Rotating before bounding: the Majorana–Hubbard model on a graph of eight sites and eight bonds

The γᵢ are Hermitian, with γᵢγⱼ + γⱼγᵢ = 2δᵢⱼ, and act on 16 states, of both fermion parities. A string is a Hermitian product such as iγ₁γ₂, and squares to 1. Enclose the lowest eigenvalue E₀ of
  (a) H = −iγ₁γ₂ − iγ₂γ₃ − iγ₂γ₄ − iγ₃γ₅ − iγ₄γ₅ − iγ₄γ₆ − iγ₄γ₇ − iγ₅γ₈ + γ₂γ₃γ₄γ₅
  (b) H = iγ₁γ₂ + 3iγ₂γ₃ + 3iγ₂γ₄ + 3iγ₃γ₅ + 3iγ₄γ₅ + 3iγ₄γ₆ + 3iγ₄γ₇ + iγ₅γ₈ + 3γ₂γ₃γ₄γ₅

Bounds, including intermediate ones, are rounded outwards (lower ones down, upper ones up). Percentages come from the rounded numbers as printed.

(a) A sum Σ aP of mutually anticommuting strings squares to Σ a², so it is at least −√(Σ a²). Splitting the terms into such groups,
  −iγ₁γ₂ − iγ₂γ₃ − iγ₂γ₄ ≥ −√(1 + 1 + 1) = −√3
  −iγ₃γ₅ − iγ₄γ₅ − iγ₅γ₈ ≥ −√(1 + 1 + 1) = −√3
  γ₂γ₃γ₄γ₅ − iγ₄γ₆ − iγ₄γ₇ ≥ −√(1 + 1 + 1) = −√3
and E₀ ≥ −3√3 ≥ −5.1962.

A unitary U = exp(iθG/2) keeps the spectrum but changes this bound, so G and θ can be chosen to improve it. A string P that anticommutes with G becomes U†PU = cP + i·sPG, where c = cos θ and s = sin θ. G = iγ₂γ₅ with c = 0.6, s = −0.8 sends
  −iγ₁γ₂ → −(3i/5)γ₁γ₂ − (4i/5)γ₁γ₅, −iγ₂γ₃ → −(3i/5)γ₂γ₃ + (4i/5)γ₃γ₅, −iγ₂γ₄ → −(3i/5)γ₂γ₄ + (4i/5)γ₄γ₅, −iγ₃γ₅ → −(3i/5)γ₃γ₅ − (4i/5)γ₂γ₃, −iγ₄γ₅ → −(3i/5)γ₄γ₅ − (4i/5)γ₂γ₄, −iγ₅γ₈ → −(3i/5)γ₅γ₈ + (4i/5)γ₂γ₈
and gives H′ = −(3i/5)γ₁γ₂ − (4i/5)γ₁γ₅ − (7i/5)γ₂γ₃ + (i/5)γ₃γ₅ − (7i/5)γ₂γ₄ + (i/5)γ₄γ₅ − iγ₄γ₆ − iγ₄γ₇ − (3i/5)γ₅γ₈ + (4i/5)γ₂γ₈ + γ₂γ₃γ₄γ₅.

Grouping again,
  −(3i/5)γ₁γ₂ − (7i/5)γ₂γ₃ − (7i/5)γ₂γ₄ + (4i/5)γ₂γ₈ ≥ −2.219
  −(4i/5)γ₁γ₅ + (i/5)γ₃γ₅ + (i/5)γ₄γ₅ − (3i/5)γ₅γ₈ ≥ −1.04
  γ₂γ₃γ₄γ₅ − iγ₄γ₆ − iγ₄γ₇ ≥ −1.733
so E₀ ≥ −4.992.

For an upper bound, use the original H and start from the uniform mixture with iγ₁γ₂ = iγ₄γ₇ = iγ₅γ₈ = 1. Apply U in turn for
  G = iγ₆γ₇, c₁ = 21/29, s₁ = −20/29
  G = iγ₁γ₃, c₂ = 21/29, s₂ = −20/29
  G = iγ₄γ₈, c₃ = 4/5, s₃ = 3/5
  G = iγ₃γ₈, c₄ = 12/13, s₄ = 5/13
Only products of the fixed strings have nonzero means in the starting state, so ⟨iγ₁γ₂⟩ = c₂ = 21/29, ⟨iγ₂γ₃⟩ = −s₂c₄ = 240/377, ⟨iγ₂γ₄⟩ = 0, ⟨iγ₃γ₅⟩ = c₃s₄ = 4/13, ⟨iγ₄γ₅⟩ = s₃ = 3/5, ⟨iγ₄γ₆⟩ = −s₁c₃ = 16/29, ⟨iγ₄γ₇⟩ = c₁c₃ = 84/145, ⟨iγ₅γ₈⟩ = c₃c₄ = 48/65, ⟨γ₂γ₃γ₄γ₅⟩ = s₂s₃c₄ = −144/377. This gives ⟨H⟩ = −21/29 − 240/377 − 4/13 − 3/5 − 16/29 − 84/145 − 48/65 − 144/377 = −1704/377 ≤ −4.5198.

Hence −4.992 ≤ E₀ ≤ −4.5198, a gap of 10% of the trial energy's depth below the spectrum's mean (at 0). Numerically (uncertified) E₀ ≈ −4.6523, so the lower bound has 72% of the slack.

(b) Grouping the terms,
  iγ₁γ₂ + 3iγ₂γ₃ + 3iγ₂γ₄ ≥ −√(1 + 9 + 9) = −√19
  3iγ₃γ₅ + 3iγ₄γ₅ + iγ₅γ₈ ≥ −√(9 + 9 + 1) = −√19
  3γ₂γ₃γ₄γ₅ + 3iγ₄γ₆ + 3iγ₄γ₇ ≥ −√(9 + 9 + 9) = −3√3
and E₀ ≥ −3√3 − 2√19 ≥ −13.9140.

G = iγ₂γ₅ with c = 0.6, s = −0.8 sends
  iγ₁γ₂ → (3i/5)γ₁γ₂ + (4i/5)γ₁γ₅, 3iγ₂γ₃ → (9i/5)γ₂γ₃ − (12i/5)γ₃γ₅, 3iγ₂γ₄ → (9i/5)γ₂γ₄ − (12i/5)γ₄γ₅, 3iγ₃γ₅ → (9i/5)γ₃γ₅ + (12i/5)γ₂γ₃, 3iγ₄γ₅ → (9i/5)γ₄γ₅ + (12i/5)γ₂γ₄, iγ₅γ₈ → (3i/5)γ₅γ₈ − (4i/5)γ₂γ₈
and gives H′ = (3i/5)γ₁γ₂ + (4i/5)γ₁γ₅ + (21i/5)γ₂γ₃ − (3i/5)γ₃γ₅ + (21i/5)γ₂γ₄ − (3i/5)γ₄γ₅ + 3iγ₄γ₆ + 3iγ₄γ₇ + (3i/5)γ₅γ₈ − (4i/5)γ₂γ₈ + 3γ₂γ₃γ₄γ₅.

Grouping again,
  (3i/5)γ₁γ₂ + (21i/5)γ₂γ₃ + (21i/5)γ₂γ₄ − (4i/5)γ₂γ₈ ≥ −6.024
  (4i/5)γ₁γ₅ − (3i/5)γ₃γ₅ − (3i/5)γ₄γ₅ + (3i/5)γ₅γ₈ ≥ −1.312
  3γ₂γ₃γ₄γ₅ + 3iγ₄γ₆ + 3iγ₄γ₇ ≥ −5.197
so E₀ ≥ −12.533.

For an upper bound, use the original H and start from the uniform mixture with iγ₁γ₂ = iγ₃γ₅ = iγ₄γ₆ = −1. Apply U in turn for
  G = iγ₆γ₇, c₁ = 21/29, s₁ = 20/29
  G = iγ₂γ₅, c₂ = 4/5, s₂ = 3/5
  G = iγ₅γ₆, c₃ = 4/5, s₃ = −3/5
  G = iγ₁γ₃, c₄ = 24/25, s₄ = −7/25
Then ⟨iγ₁γ₂⟩ = −c₂c₄ − s₂s₄ = −3/5, ⟨iγ₂γ₃⟩ = −s₂c₄ + c₂s₄ = −4/5, ⟨iγ₂γ₄⟩ = ⟨iγ₅γ₈⟩ = 0, ⟨iγ₃γ₅⟩ = −c₂c₃c₄ − s₂c₃s₄ = −12/25, ⟨iγ₄γ₅⟩ = c₁s₃ = −63/145, ⟨iγ₄γ₆⟩ = −c₁c₃ = −84/145, ⟨iγ₄γ₇⟩ = −s₁ = −20/29, ⟨γ₂γ₃γ₄γ₅⟩ = c₁s₂s₃c₄ − c₁c₂s₃s₄ = −252/725. This gives ⟨H⟩ = −3/5 + 3·(−4/5) + 3·(−12/25) + 3·(−63/145) + 3·(−84/145) + 3·(−20/29) + 3·(−252/725) = −1536/145 ≤ −10.5931.

Hence −12.533 ≤ E₀ ≤ −10.5931, a gap of 18% of the trial energy's depth below the spectrum's mean (at 0). Numerically E₀ ≈ −11.5383, so the lower bound has 51% of the slack.